Which operators carry a lower bound: 6 electrons in 6 orbitals of triplet meta-xylylene with its C5–C6–C7–H14 dihedral at 120°

Triplet meta-xylylene (C₈H₈, SMILES [CH2]c1cccc([CH2])c1, with its heavy atoms numbered from the left), turned about its C6–C7 bond so that the dihedral C5–C6–C7–H14 is 120° (from 180°). Bond lengths in Å: C2–C3, C5–C6 1.43; C6–C8, C2–C8 1.41. We keep 6 electrons in 6 localized ROHF/6-31G orbitals of the triplet, and freeze the other 50. Filled in the mean field: 1 = π(C3–C2–C8), 2 = π(C5–C6–C8). Half filled: 3 = p(C7), 4 = p(C1). Empty: 5 = π*(C5–C6–C8), 6 = π*(C3–C2–C8).

Let a_p and b_p remove an up and a down electron from orbital p, and E_pq = a_p†a_q + b_p†b_q. Then H = Σ h_pq E_pq + ½ Σ (pq|rs) (E_pq E_rs − δ_qr E_ps) is defined by these rounded integrals, with h_pq = h_qp and (pq|rs) = (qp|rs) = (rs|pq). Any others are set to zero. That can drop small repulsion integrals. With that and the rounding, this H is only a model of the active space. Energies are in millihartree.
h11 = −1670, h22 = −1666, h33 = −1305, h44 = −1311, h55 = −1298, h66 = −1269, h12 = −96, h13 = 21, h14 = 6, h15 = −60, h16 = 93, h23 = 2, h24 = 44, h25 = 74, h26 = −58, h34 = −11, h35 = 45, h36 = 14, h45 = 30, h46 = 75, h56 = −8
(11|11) = 374, (11|22) = 242, (11|33) = 156, (11|44) = 287, (11|55) = 245, (11|66) = 394, (22|22) = 380, (22|33) = 264, (22|44) = 179, (22|55) = 400, (22|66) = 247, (33|33) = 516, (33|44) = 126, (33|55) = 280, (33|66) = 159, (44|44) = 432, (44|55) = 181, (44|66) = 302, (55|55) = 442, (55|66) = 252, (66|66) = 436
(12|12) = 25, (14|14) = 47, (15|15) = 25, (16|16) = 88, (23|23) = 14, (24|24) = 14, (25|25) = 95, (26|26) = 25, (35|35) = 14, (45|45) = 13, (46|46) = 46, (56|56) = 26
(11|12) = 16, (11|15) = 14, (11|16) = −73, (11|23) = −20, (11|24) = −13, (11|25) = 26, (11|26) = 12, (11|35) = −19, (11|45) = −13, (11|46) = −6, (11|56) = 15, (22|12) = 17, (22|13) = −6, (22|14) = −40, (22|15) = 16, (22|16) = 16, (22|23) = −9, (22|25) = −64, (22|26) = 18, (22|35) = −9, (22|36) = −6, (22|46) = −38, (22|56) = 17, (33|12) = 7, (33|13) = −10, (33|14) = −21, (33|15) = 8, (33|16) = 10, (33|23) = 52, (33|25) = −41, (33|26) = 9, (33|35) = 52, (33|36) = −10, (33|46) = −20, (33|56) = 8, (44|12) = 5, (44|14) = 79, (44|16) = −15, (44|23) = −13, (44|24) = −16, (44|25) = 17, (44|34) = 5, (44|35) = −12, (44|45) = −17, (44|46) = 79, (44|56) = 5, (55|12) = 18, (55|13) = −7, (55|14) = −41, (55|15) = 19, (55|16) = 18, (55|23) = −7, (55|25) = −80, (55|26) = 20, (55|35) = −9, (55|36) = −7, (55|46) = −39, (55|56) = 20, (66|12) = 17, (66|15) = 15, (66|16) = −88, (66|23) = −21, (66|24) = −15, (66|25) = 28, (66|26) = 14, (66|35) = −20, (66|45) = −15, (66|56) = 19
(12|13) = −8, (12|15) = 24, (12|24) = −18, (12|26) = 24, (12|34) = 5, (12|36) = −7, (12|45) = −16, (12|56) = 23, (13|15) = −8, (13|24) = 5, (13|26) = −8, (13|45) = 5, (13|56) = −7, (14|16) = −12, (14|24) = −5, (14|45) = −5, (14|46) = 43, (15|24) = −17, (15|26) = 23, (15|34) = 5, (15|36) = −7, (15|45) = −17, (15|56) = 24, (16|46) = −9, (23|25) = −12, (23|35) = 12, (24|26) = −17, (24|36) = 5, (24|45) = 13, (24|56) = −17, (25|35) = −10, (26|34) = 5, (26|36) = −8, (26|45) = −16, (26|56) = 24, (34|56) = 5, (36|45) = 5, (36|56) = −8, (45|46) = −5, (45|56) = −17

E₀ is the lowest energy of this finite-basis H for 6 electrons with total spin 1. ⟨H⟩ is linear in the moments γ_pq = ⟨E_pq⟩ and Γ(pq|rs) = ⟨E_pq E_rs⟩ − δ_qr γ_ps, the spin-free one- and two-electron reduced density matrices (RDMs). As H is real, we can take the state to be real, with γ_pq = γ_qp and Γ(pq|rs) = Γ(rs|pq) = Γ(qp|sr). Minimizing ⟨H⟩ over all values of the moments that meet a chosen set of necessary conditions is a semidefinite program, and gives a lower bound (the variational 2-RDM method, or bootstrap).

Our operators are the excitations E_pq, the triplet excitations M_pq = √6 b_p†a_q, the singlet pairs S_pq = b_q a_p + b_p a_q, the triplet pairs T_pq = √6 a_q a_p, the hole pairs S† and T†, and c_p = √2 a_p and c†. The square roots only clear fractions. Averaging a state over all directions of its spin leaves γ and Γ unchanged, so we always do so, for trial states too. Then γ and Γ determine the averages of our operators' products. Normal ordering gives
⟨M_pq†M_rs⟩ = 3δ_pr γ_qs − Γ(qp|rs) − 2Γ(qs|rp)
⟨S_pq†S_rs⟩ = Γ(pr|qs) + Γ(ps|qr)
⟨T_pq†T_rs⟩ = Γ(pr|qs) − Γ(ps|qr)
For holes, add 2δ_pq w_rs + 2δ_rs w_pq − δ_ps w_rq − δ_rq w_ps to each Γ(pq|rs), where w = δ − γ.

The N-representability conditions that we impose are:
- Sum rules, two for the number of electrons and one for the total spin: Σ γ_pp = 6, Σ_r Γ(pq|rr) = 5γ_pq and Σ Γ(pq|qp) = −10.
- Box bounds: 0 ≤ γ_pp ≤ 2, 0 ≤ Γ(pp|qq) ≤ 4, and any other γ is within ±1 and Γ within ±2.
- ⟨A†A⟩ ≥ 0 for each single operator A above.
- The square O†O has ⟨O†O⟩ ≥ 0 for every real combination O of the operators in a chosen basis, so that their moment matrix ⟨A†B⟩ is positive semidefinite. It has a block for each type of operator, and the constant 1 counts as type E. Complete blocks give the P (S, T), Q (S†, T†) and G (E, M) conditions.

This H is small enough to diagonalize, so we do that first. To make a trial state, we take the main kets of the exact lowest state, and optimize and round their amplitudes. This trial state, which we don't normalize, gives an upper bound. In its kets, pq creates the singlet pair a_p†b_q† + a_q†b_p†, pp creates a_p†b_p†, and a lone p creates a_p†.
ψ = 100|11 22 3 4⟩ − 12|11 55 3 4⟩ − 12|22 46 1 3⟩ − 11|22 66 3 4⟩ − 5|11 45 2 3⟩ + 5|16 22 3 4⟩ − 4|15 26 3 4⟩ + 4|22 44 1 3⟩ + 3|11 23 4 5⟩ + 3|11 26 3 5⟩ + 3|15 44 2 3⟩ − 2|11 22 3 6⟩ + 2|11 33 4 5⟩ − 2|11 44 2 3⟩ + 2|11 46 2 3⟩ − 2|11 55 2 4⟩ − 2|22 44 3 6⟩ + 2|22 45 1 3⟩ + 2|22 66 1 3⟩ + |11 25 3 6⟩ − |11 44 3 6⟩ + |11 56 3 4⟩ − |11 66 3 4⟩ − |12 55 3 4⟩ − |12 66 3 4⟩ − |15 22 4 6⟩ − |16 25 3 4⟩ + |22 55 1 3⟩ − |22 55 3 4⟩ + |22 56 3 4⟩ + |25 44 1 3⟩ − |26 33 1 4⟩ + |46 55 1 3⟩ + |55 66 3 4⟩
Its energy is U ≈ −5830.678, and its correlation energy, counted from its first ket, is 38. The orbitals hold 1.95, 1.96, 1.00, 1.00, 0.04 and 0.05 electrons. By the gap we mean U minus the lower bound, and by a gain or loss a rise or fall of the lower bound. We also use E₀ to judge our progress and decide when to stop.

We start with all 157 operators in the basis. The bound is then −5840.54, and the gap is 9.86. Adding the T1 and T2 conditions as well, ⟨O†O + OO†⟩ ≥ 0 for every cubic O, would leave 2.471. The question is which of our operators the bound needs, if we let the gap grow to a limit of about 27. Choices are made before rounding, and ties or very near ties are broken arbitrarily. Gains, losses and computed bounds follow from the rounded gaps, so a very small gain or loss shows as zero. Moments, matrix entries, weights and other diagnostics are each rounded from unrounded values, so they can disagree in the last digits, or show as zero when small. Numbers are computed in floating point unless they are called proved. Proved bounds are rounded outwards, and the windows between them come from the printed numbers, as do percentages. By the minimizer we mean the optimal moments, taken near their analytic centre if they aren't unique.

Leaving aside the smallest blocks:
block | operators | gap without it | gap with no other block
E | 37 | 197.5 | 60.9
M | 36 | 21.13 | 1590
S | 21 | 13.68 | 3129
S† | 21 | 13.34 | 2919
T | 15 | 9.96 | 9984
T† | 15 | 9.90 | 9553

The dual solution is a certificate: it writes ⟨H⟩ as the bound plus nonnegative terms, such as weighted squares. A term's slack is its value in ψ, so the slacks add up to the gap and show where the bound, or ψ, falls short. In a tight certificate, an operator's square can therefore have a large weight only if the operator nearly annihilates ψ. A certificate's split into squares isn't unique, so squares that we quote in different places can come from different splits.

These are some of the certificate's main squares:
weight | operator | slack
201 | E66 + 0.96 E11 + 0.77 E44 − 3.47 + … | 0.5
84 | M16 − 0.13 M44 − 0.12 M61 − 0.08 M66 + … | 1.1
73 | M25 − 0.13 M52 + 0.09 M26 + 0.07 M15 + … | 0.8
60 | E55 + 0.98 E22 − 0.31 E14 − 1.94 + … | 0.3
38 | S46 + 0.7 S44 − 0.33 S55 + 0.16 S14 + … | 0.2
33 | E26 + 0.92 E15 − 0.34 E44 + 0.46 + … | 0.9
17 | S55 + 0.78 S66 + 0.68 S44 − 0.3 S35 + … | 0.4
The sum E11 + E66 counts the electrons in π(C3–C2–C8) and π*(C3–C2–C8) together, and that number fluctuates much less than its parts: its variance is 0.0084 in ψ, against 0.074 for E66 alone.
To see why M16 and M61 go together, note that M16|22 66 3 4⟩ = −M61|11 22 3 4⟩. These kets have amplitudes −11 and 100 in ψ, so they cancel in M16 − 0.11 M61. Its square averages to 0.055 in ψ, against 0.12 for M16 alone.
Note that M25|11 55 3 4⟩ = −M52|11 22 3 4⟩. These kets have amplitudes −12 and 100 in ψ, so they cancel in M25 − 0.12 M52. Its square averages to 0.031 in ψ, against 0.11 for M25 alone.

We first remove the whole of blocks T†, c and c†, which leaves a gap of 9.90. We then try removing each operator in turn, and drop E33, M13, M31, M34, M42, M43, M51, M54, M63, T12, T13, T23, T24, T34, T36, T45 and T56, which add little. That leaves a gap of 10.01. From here we remove one operator at a time. Removing an operator is like adding an infinite ε to its diagonal entry in the moment matrix. As ε grows, the bound falls at the rate Z, the operator's diagonal entry in the certificate's Gram matrix. But Z shrinks as other operators take over, at first over the range r = −Z/(dZ/dε). So Zr is a rough guide to the loss. It is usually too low, and far too low if the others can't take over fully. One extra solve gives Z and r for every operator, from the interior-point solver's Hessian on the central path at a barrier weight of gap/200. The first time, we try every removal by solving again. After that we try the four with the least Zr, five at random, and those that lost least when last tried. We take the one that loses least, and the tables show it with a random sample of the others that we tried.

Next we remove these, with the gap after each: T14 → 10.04; T15 → 10.07; M36 → 10.10; S36 → 10.15; S13† → 10.19; S36† → 10.23; M46 → 10.29; T35 → 10.35; S13 → 10.41; S34 → 10.49; T26 → 10.57; M65 → 10.65; M45 → 10.71; M62 → 10.79; S56† → 10.86; M24 → 10.94; S45† → 11.01; S24 → 11.11.

With 95 operators left, the gap is 11.11. We try 10 removals, and show 8.
operator | Z | r | Zr | loss
E62 | 1.2 | 1.2 | 1.4 | 2.22
M14 | 3.0 | 0.052 | 0.16 | 0.16
M21 | 0.92 | 0.12 | 0.11 | 0.10
M23 | 0.65 | 0.12 | 0.078 | 0.11
M32 | 0.084 | 3.0 | 0.25 | 0.44
M35 | 0.77 | 0.12 | 0.092 | 0.15
S26 | 14 | 0.033 | 0.46 | 0.31
T46 | 1.9 | 0.059 | 0.11 | 0.18
We remove M21, which moves an electron from π(C3–C2–C8) to π(C5–C6–C8) and flips its spin.

Next we remove these, with the gap after each: M23 → 11.33; S34† → 11.40; S26† → 11.47.

With 91 operators left, the gap is 11.47. We try 10 removals, and show 7.
operator | Z | r | Zr | loss
M22 | 4.8 | 0.049 | 0.24 | 0.48
M35 | 0.88 | 0.12 | 0.11 | 0.16
M52 | 1.2 | 2.8 | 3.4 | 4.26
M56 | 1.3 | 0.13 | 0.17 | 0.15
S12 | 0.13 | 0.89 | 0.12 | 0.11
S12† | 4.1 | 0.024 | 0.10 | 0.10
T46 | 1.8 | 0.060 | 0.11 | 0.15
We remove S12†, which puts a singlet pair into π(C3–C2–C8) and π(C5–C6–C8).
The new minimizer has γ14 = 0.09 (0.05 in ψ; coefficient 12 in ⟨H⟩, counting every term with this moment) and Γ(14|24) = 0.016 (0.000 in ψ; coefficient −10 in ⟨H⟩). For A = S44†, B = S12† and C = S14†,
⟨A†A⟩ = 4 − 4γ44 + 2Γ(44|44) = 0.028
⟨A†B⟩ = 2Γ(14|24) = 0.032, ⟨B†B⟩ = 2 − γ11 − γ22 + Γ(11|22) + Γ(12|21) = 0.023
⟨A†C⟩ = −2γ14 + 2Γ(14|44) = −0.034, ⟨B†C⟩ = −γ24 + Γ(11|24) + Γ(12|41) = −0.004, ⟨C†C⟩ = 2 − γ11 − γ44 + Γ(11|44) + Γ(14|41) = 0.06
So O = A − 0.8B + 0.4C has ⟨O†O⟩ = −0.024, against 0.0079 in ψ.

Next we remove T46, which leaves a gap of 11.72.

With 89 operators left, the gap is 11.72. We try 13 removals, and show 9.
operator | Z | r | Zr | loss
E53 | 0.36 | 0.59 | 0.21 | 0.26
E55 | 95 | 0.0060 | 0.57 | 7.09
M35 | 0.91 | 0.12 | 0.11 | 0.18
M56 | 1.3 | 0.13 | 0.17 | 0.18
M61 | 1.3 | 4.8 | 6.2 | 6.00
S12 | 0.14 | 0.92 | 0.13 | 0.19
S15† | 4.0 | 0.048 | 0.19 | 0.23
T16 | 3.3 | 0.035 | 0.12 | 0.20
T25 | 4.1 | 0.028 | 0.11 | 0.20
We remove M56, which moves an electron from π*(C3–C2–C8) to π*(C5–C6–C8) and flips its spin.
The new minimizer has Γ(55|55) = 0.046 (0.029 in ψ) and γ56 = −0.021 (−0.012 in ψ; coefficient −16 in ⟨H⟩). For A = M55, B = M14, C = M56 and D = M64,
⟨A†A⟩ = 3γ55 − 3Γ(55|55) = 0.0429
⟨A†B⟩ = −Γ(14|55) − 2Γ(15|54) = 0.0400, ⟨B†B⟩ = 3γ44 − 2Γ(11|44) − Γ(14|41) = 0.0896
⟨A†C⟩ = 3γ56 − 3Γ(55|56) = −0.0608, ⟨B†C⟩ = −Γ(14|65) − 2Γ(15|64) = −0.0028, ⟨C†C⟩ = 3γ66 − 2Γ(55|66) − Γ(56|65) = 0.152
⟨A†D⟩ = −2Γ(45|56) − Γ(46|55) = 0.013, ⟨B†D⟩ = −Γ(14|46) − 2Γ(16|44) = 0.253, ⟨C†D⟩ = −3Γ(46|56) = −0.008, ⟨D†D⟩ = 3γ44 − 2Γ(44|66) − Γ(46|64) = 2.88
So O = A − 0.5B + 0.4C + 0.04D has ⟨O†O⟩ = −0.0026, against 0.052 in ψ.

With 88 operators left, the gap is 11.90. We try 7 removals.
operator | Z | r | Zr | loss
M35 | 0.95 | 0.12 | 0.11 | 0.20
M55 | 5.4 | 0.056 | 0.30 | 0.49
S12 | 0.15 | 0.92 | 0.14 | 0.20
S22 | 0.83 | 1.2 | 1.0 | 1.37
S56 | 6.7 | 0.023 | 0.15 | 0.18
T16 | 2.9 | 0.036 | 0.10 | 0.15
T25 | 3.8 | 0.028 | 0.11 | 0.15
We remove T16, which takes a triplet pair from π(C3–C2–C8) and π*(C3–C2–C8).
The new minimizer has Γ(12|65) = −0.025 (−0.004 in ψ; coefficient 46 in ⟨H⟩), Γ(15|62) = 0.023 (0.004 in ψ; coefficient 46 in ⟨H⟩), Γ(16|61) = −0.015 (−0.028 in ψ; coefficient 88 in ⟨H⟩), Γ(11|66) = 0.020, Γ(22|55) = 0.017 and Γ(25|52) = −0.014. For O = T16 + T25,
⟨O†O⟩ = [Γ(11|66) − Γ(16|61)] + [Γ(22|55) − Γ(25|52)] + 2[Γ(12|65) − Γ(15|62)] = 0.035 + 0.031 − 0.096 = −0.030, against 0.076 in ψ.

Next we remove T25, which leaves a gap of 12.05.

With 86 operators left, the gap is 12.05. We try 10 removals, and show 5.
operator | Z | r | Zr | loss
E22 | 101 | 0.0066 | 0.67 | 37.7
M35 | 1.0 | 0.12 | 0.12 | 0.24
S45 | 5.4 | 0.029 | 0.16 | 0.13
S56 | 6.7 | 0.023 | 0.15 | 0.16
S14† | 26 | 0.017 | 0.44 | 0.30
We remove S45, which takes a singlet pair from p(C1) and π*(C5–C6–C8).
The new minimizer has Γ(11|66) = 0.021 (0.033 in ψ) and Γ(14|65) = −0.010 (−0.002 in ψ; coefficient 0 in ⟨H⟩). For A = S16, B = S45 and C = S26,
⟨A†A⟩ = Γ(11|66) + Γ(16|61) = 0.005
⟨A†B⟩ = Γ(14|65) + Γ(15|64) = −0.014, ⟨B†B⟩ = Γ(44|55) + Γ(45|54) = 0.038
⟨A†C⟩ = Γ(12|66) + Γ(16|62) = 0.005, ⟨B†C⟩ = Γ(24|65) + Γ(25|64) = 0.037, ⟨C†C⟩ = Γ(22|66) + Γ(26|62) = 0.052
So O = A + 0.7B − 0.5C has ⟨O†O⟩ = −0.014, against 0.018 in ψ.

Next we remove these, with the gap after each: S24† → 12.24; S23† → 12.32; S12 → 12.48; S56 → 12.62; S35† → 12.80.

With 80 operators left, the gap is 12.80. We try 19 removals, and show 8.
operator | Z | r | Zr | loss
E25 | 63 | 0.015 | 0.95 | 22.2
E46 | 44 | 0.031 | 1.4 | 9.03
M12 | 1.1 | 0.20 | 0.22 | 0.24
M26 | 3.0 | 0.077 | 0.23 | 0.35
M35 | 1.1 | 0.11 | 0.12 | 0.29
S23 | 0.40 | 0.59 | 0.24 | 0.38
S15† | 3.2 | 0.066 | 0.21 | 0.29
S25† | 18 | 0.010 | 0.18 | 0.12
We remove S25†, which puts a singlet pair into π(C5–C6–C8) and π*(C5–C6–C8).
The new minimizer has γ55 = 0.062 (0.044 in ψ) and γ14 = 0.09 (0.05 in ψ; coefficient 12 in ⟨H⟩). For A = S25†, B = S44†, C = S14† and D = S15†,
⟨A†A⟩ = 2 − γ22 − γ55 + Γ(22|55) + Γ(25|52) = 0
⟨A†B⟩ = 2Γ(24|54) = 0.0006, ⟨B†B⟩ = 4 − 4γ44 + 2Γ(44|44) = 0.023
⟨A†C⟩ = Γ(12|45) + Γ(15|42) = 0.0042, ⟨B†C⟩ = −2γ14 + 2Γ(14|44) = −0.029, ⟨C†C⟩ = 2 − γ11 − γ44 + Γ(11|44) + Γ(14|41) = 0.058
⟨A†D⟩ = −γ12 + Γ(12|55) + Γ(15|52) = −0.0099, ⟨B†D⟩ = 2Γ(14|54) = 0.008, ⟨C†D⟩ = −γ45 + Γ(11|45) + Γ(14|51) = −0.002, ⟨D†D⟩ = 2 − γ11 − γ55 + Γ(11|55) + Γ(15|51) = 0.056
So O = A − 0.3B − 0.2C + 0.2D has ⟨O†O⟩ = −0.0037, against 0.0035 in ψ.

Next we remove M53, which leaves a gap of 13.13.

With 78 operators left, the gap is 13.13. We try 9 removals, and show 7.
operator | Z | r | Zr | loss
E44 | 242 | 0.022 | 5.3 | 494
M12 | 1.3 | 0.22 | 0.29 | 0.28
M35 | 1.2 | 0.12 | 0.14 | 0.27
S14† | 25 | 0.020 | 0.50 | 0.29
S15† | 2.3 | 0.073 | 0.17 | 0.23
S33† | 9.1 | 0.016 | 0.15 | 0.59
S55† | 0.41 | 1.0 | 0.41 | 0.59
We remove S15†, which puts a singlet pair into π(C3–C2–C8) and π*(C5–C6–C8).
The new minimizer has Γ(11|66) = 0.020 (0.033 in ψ) and γ66 = 0.065 (0.053 in ψ). For A = S16†, B = S33†, C = S44† and D = S15†,
⟨A†A⟩ = 2 − γ11 − γ66 + Γ(11|66) + Γ(16|61) = 0.0093
⟨A†B⟩ = 2Γ(13|63) = 0.0020, ⟨B†B⟩ = 4 − 4γ33 + 2Γ(33|33) = 0.001
⟨A†C⟩ = 2Γ(14|64) = −0.0100, ⟨B†C⟩ = 2Γ(34|34) = −0.0009, ⟨C†C⟩ = 4 − 4γ44 + 2Γ(44|44) = 0.024
⟨A†D⟩ = −γ56 + Γ(11|56) + Γ(15|61) = 0.0143, ⟨B†D⟩ = 2Γ(13|53) = −0.0022, ⟨C†D⟩ = 2Γ(14|54) = 0.013, ⟨D†D⟩ = 2 − γ11 − γ55 + Γ(11|55) + Γ(15|51) = 0.053
So O = A − 0.6B + 0.5C − 0.4D has ⟨O†O⟩ = −0.0054, against 0.0085 in ψ.

Next we remove S14†, which leaves a gap of 13.54.

With 76 operators left, the gap is 13.54. We try 10 removals, and show 7.
operator | Z | r | Zr | loss
E12 | 24 | 0.090 | 2.2 | 5.95
M12 | 1.3 | 0.22 | 0.29 | 0.27
M14 | 2.5 | 0.083 | 0.21 | 0.44
M15 | 3.4 | 0.074 | 0.25 | 0.31
M22 | 6.8 | 0.10 | 0.68 | 1.02
M35 | 1.2 | 0.12 | 0.14 | 0.28
S33† | 8.7 | 0.016 | 0.14 | 0.54
We remove M12, which moves an electron from π(C5–C6–C8) to π(C3–C2–C8) and flips its spin.
The new minimizer has γ22 = 1.938 (1.955 in ψ), Γ(12|22) = 0.030 (0.009 in ψ; coefficient 34 in ⟨H⟩), Γ(11|22) = 3.774, Γ(12|21) = −1.88 and Γ(22|22) = 1.931. For O = M22 + 0.5 M12,
⟨O†O⟩ = [3γ22 − 3Γ(22|22)] + 0.25[3γ22 − 2Γ(11|22) − Γ(12|21)] − 3Γ(12|22) = 0.021 + 0.037 − 0.090 = −0.032, against 0.057 in ψ.

With 75 operators left, the gap is 13.81. We try 14 removals, and show 8.
operator | Z | r | Zr | loss
E13 | 16 | 0.045 | 0.72 | 10.15
E51 | 1.4 | 1.5 | 2.1 | 3.27
E63 | 0.72 | 1.5 | 1.1 | 2.23
M14 | 2.4 | 0.084 | 0.20 | 0.42
M15 | 3.5 | 0.076 | 0.27 | 0.39
M35 | 1.1 | 0.12 | 0.13 | 0.30
M66 | 3.7 | 0.056 | 0.21 | 0.37
S35 | 12 | 0.020 | 0.24 | 0.32
We remove M35, which moves an electron from π*(C5–C6–C8) to p(C7) and flips its spin.
The new minimizer has Γ(55|55) = 0.056 (0.029 in ψ) and Γ(35|55) = −0.013 (−0.004 in ψ; coefficient −18 in ⟨H⟩). For A = M55, B = M35, C = M26 and D = M66,
⟨A†A⟩ = 3γ55 − 3Γ(55|55) = 0.019
⟨A†B⟩ = −3Γ(35|55) = 0.040, ⟨B†B⟩ = 3γ55 − 2Γ(33|55) − Γ(35|53) = 0.101
⟨A†C⟩ = −2Γ(25|56) − Γ(26|55) = −0.017, ⟨B†C⟩ = −2Γ(23|56) − Γ(26|53) = 0.004, ⟨C†C⟩ = 3γ66 − 2Γ(22|66) − Γ(26|62) = 0.062
⟨A†D⟩ = −Γ(55|66) − 2Γ(56|65) = −0.005, ⟨B†D⟩ = −Γ(35|66) − 2Γ(36|65) = 0.023, ⟨C†D⟩ = −3Γ(26|66) = −0.023, ⟨D†D⟩ = 3γ66 − 3Γ(66|66) = 0.049
So O = A − 0.5B + 0.4C + 0.4D has ⟨O†O⟩ = −0.014, against 0.061 in ψ.

Next we remove these, with the gap after each: S35 → 14.24; M66 → 14.53; M14 → 14.73; M55 → 14.99; S16† → 15.38; S33† → 15.77; S46† → 16.17.

With 67 operators left, the gap is 16.17. We try 10 removals, and show 7.
operator | Z | r | Zr | loss
M15 | 4.2 | 0.072 | 0.30 | 0.48
M22 | 2.6 | 0.11 | 0.29 | 0.49
M26 | 3.8 | 0.095 | 0.36 | 0.70
M32 | 0.078 | 3.3 | 0.26 | 0.52
M52 | 1.3 | 3.7 | 4.8 | 5.31
S15 | 9.2 | 0.076 | 0.70 | 0.58
S55† | 0.33 | 1.1 | 0.36 | 0.34
We remove S55†, which puts a singlet pair into π*(C5–C6–C8).
The new minimizer has Γ(26|26) = −0.15 (−0.02 in ψ; coefficient 25 in ⟨H⟩) and Γ(15|15) = −0.13 (−0.02 in ψ; coefficient 25 in ⟨H⟩). For A = S22†, B = S11†, C = S55† and D = S66†,
⟨A†A⟩ = 4 − 4γ22 + 2Γ(22|22) = 0.102
⟨A†B⟩ = 2Γ(12|12) = 0.032, ⟨B†B⟩ = 4 − 4γ11 + 2Γ(11|11) = 0.110
⟨A†C⟩ = 2Γ(25|25) = −0.59, ⟨B†C⟩ = 2Γ(15|15) = −0.26, ⟨C†C⟩ = 4 − 4γ55 + 2Γ(55|55) = 3.88
⟨A†D⟩ = 2Γ(26|26) = −0.31, ⟨B†D⟩ = 2Γ(16|16) = −0.54, ⟨C†D⟩ = 2Γ(56|56) = 0.08, ⟨D†D⟩ = 4 − 4γ66 + 2Γ(66|66) = 3.82
So O = A + 0.8B + 0.2C + 0.2D has ⟨O†O⟩ = −0.078, against 0.070 in ψ.

Next we remove these, with the gap after each: S22† → 16.76; S66† → 16.97; M32 → 17.38.

With 63 operators left, the gap is 17.38. We try 9 removals, and show 6.
operator | Z | r | Zr | loss
E16 | 74 | 0.068 | 5.0 | 21.5
E45 | 39 | 0.32 | 12 | 47.4
M15 | 3.8 | 0.071 | 0.27 | 0.50
M22 | 1.4 | 0.18 | 0.25 | 0.32
M26 | 3.1 | 0.088 | 0.27 | 0.43
S23 | 0.36 | 1.0 | 0.36 | 0.57
We remove M22, which flips the spin in π(C5–C6–C8). That makes E52 matter more: its loss rises from 5.99 to 8.47.
The new minimizer has Γ(22|26) = 0.062 (0.02 in ψ; coefficient 36 in ⟨H⟩), γ22 = 1.933 (1.955 in ψ), γ26 = 0.048, γ66 = 0.076, Γ(22|22) = 1.933, Γ(22|66) = 0.115 and Γ(26|62) = −0.03. For O = M22 + 0.7 M26,
⟨O†O⟩ = [3γ22 − 3Γ(22|22)] + 0.49[3γ66 − 2Γ(22|66) − Γ(26|62)] + 1.4[3γ26 − 3Γ(22|26)] = 0.000 + 0.014 − 0.059 = −0.045, against 0.047 in ψ.

Next we remove these, with the gap after each: M26 → 18.17; S26 → 18.43; S23 → 18.89.

With 59 operators left, the gap is 18.89. We try 10 removals, and show 6.
operator | Z | r | Zr | loss
E34 | 8.6 | 0.042 | 0.36 | 5.59
E36 | 20 | 0.050 | 1.0 | 25.6
E42 | 2.9 | 1.2 | 3.5 | 9.00
E53 | 0.81 | 1.3 | 1.1 | 2.79
E56 | 28 | 0.23 | 6.4 | 20.6
M64 | 0.13 | 2.7 | 0.35 | 0.51
We remove M64, which moves an electron from p(C1) to π*(C3–C2–C8) and flips its spin. That makes E54 matter more: its loss rises from 3.21 to 7.30.

Next we remove these, with the gap after each: M33 → 19.98; S11† → 20.74; S44† → 20.74; M11 → 21.46.

With 54 operators left, the gap is 21.46. We try 11 removals, and show 5.
operator | Z | r | Zr | loss
E16 | 97 | 0.20 | 19 | 53.3
E41 | 6.5 | 2.0 | 13 | 25.4
M41 | 0.14 | 2.7 | 0.38 | 0.54
S33 | 9.4 | 0.048 | 0.45 | 1.59
S46 | 10 | 0.045 | 0.45 | 1.43
We remove M41, which moves an electron from π(C3–C2–C8) to p(C1) and flips its spin. That makes E42 matter more: its loss rises from 9.0 to 12.8.

Next we remove S14, which leaves a gap of 23.14.

With 52 operators left, the gap is 23.14. We try 9 removals, and show 7.
operator | Z | r | Zr | loss
E23 | 43 | 0.28 | 12 | 65.1
E34 | 7.8 | 0.052 | 0.41 | 5.01
E45 | 42 | 0.30 | 13 | 49.4
E46 | 73 | 0.54 | 39 | 36.6
E55 | 139 | 0.043 | 6.0 | 796
S15 | 10 | 0.16 | 1.6 | 1.68
S46 | 6.4 | 0.076 | 0.49 | 1.03
We remove S46, which takes a singlet pair from p(C1) and π*(C3–C2–C8).

Next we remove S33, which leaves a gap of 25.70.

Every removal that we try now would take the gap past our limit, so we stop. A check of all the removals shows that the cheapest, of M15, would raise it to 27.22. We end with these 50 operators, for which the bound is −5856.38 and the gap is 25.70:
Block E: all but E33
Block M: M15, M16, M25, M44, M52, M61
Block S: S11, S15, S16, S22, S25, S44, S55, S66

Losses don't add. Two operators that can stand in for each other lose more together than the sum, and two that need each other lose less. We try a random 40 of the 921 pairs that share an orbital or a block. These are the three that lose most relative to the sum, the two that lose least, and two more at random:
A | B | without A | without B | without both
1 | E31 | 999 | 3.64 | 1010
E12 | E42 | 68.7 | 14.6 | 154.4
E24 | E51 | 62.0 | 8.0 | 125.0
E56 | E63 | 21.8 | 3.58 | 55.2
E64 | M16 | 6.0 | 6.8 | 17.1
S11 | S44 | 2.83 | 7.6 | 9.1
S16 | S44 | 5.4 | 7.6 | 10.9

The sum-of-squares certificate for the conditions that we chose, rounded to rational numbers and verified in exact arithmetic, proves E₀ ≥ −5856.38. These are some of its main squares:
weight | operator | slack
344 | E44 + 0.74 E66 + 0.73 E11 − 3.29 + … | 0.9
144 | E55 + 0.97 E22 + 0.37 E11 − 2.65 + … | 0.8
114 | E25 + 0.31 E66 + 0.31 E11 − 0.61 + … | 1.9
98 | E16 − 0.55 E11 − 0.49 E66 + 1.12 + … | 1.1
63 | E26 + 0.9 E15 + 0.37 E65 + 0.34 E21 + … | 3.3
52 | M16 + 0.17 M15 − 0.14 M61 − 0.12 M44 + … | 1.0
The sum E22 + E55 counts the electrons in π(C5–C6–C8) and π*(C5–C6–C8) together, and that number fluctuates much less than its parts: its variance is 0.0052 in ψ, against 0.071 for E55 alone.

With the trial state, we have proved −5856.38 ≤ E₀ ≤ −5830.67, a window of 25.71, or 68% of ψ's correlation energy. Our earlier diagonalization gave E₀ ≈ −5832.14, so the lower bound is off by 24.24 and the upper by 1.47.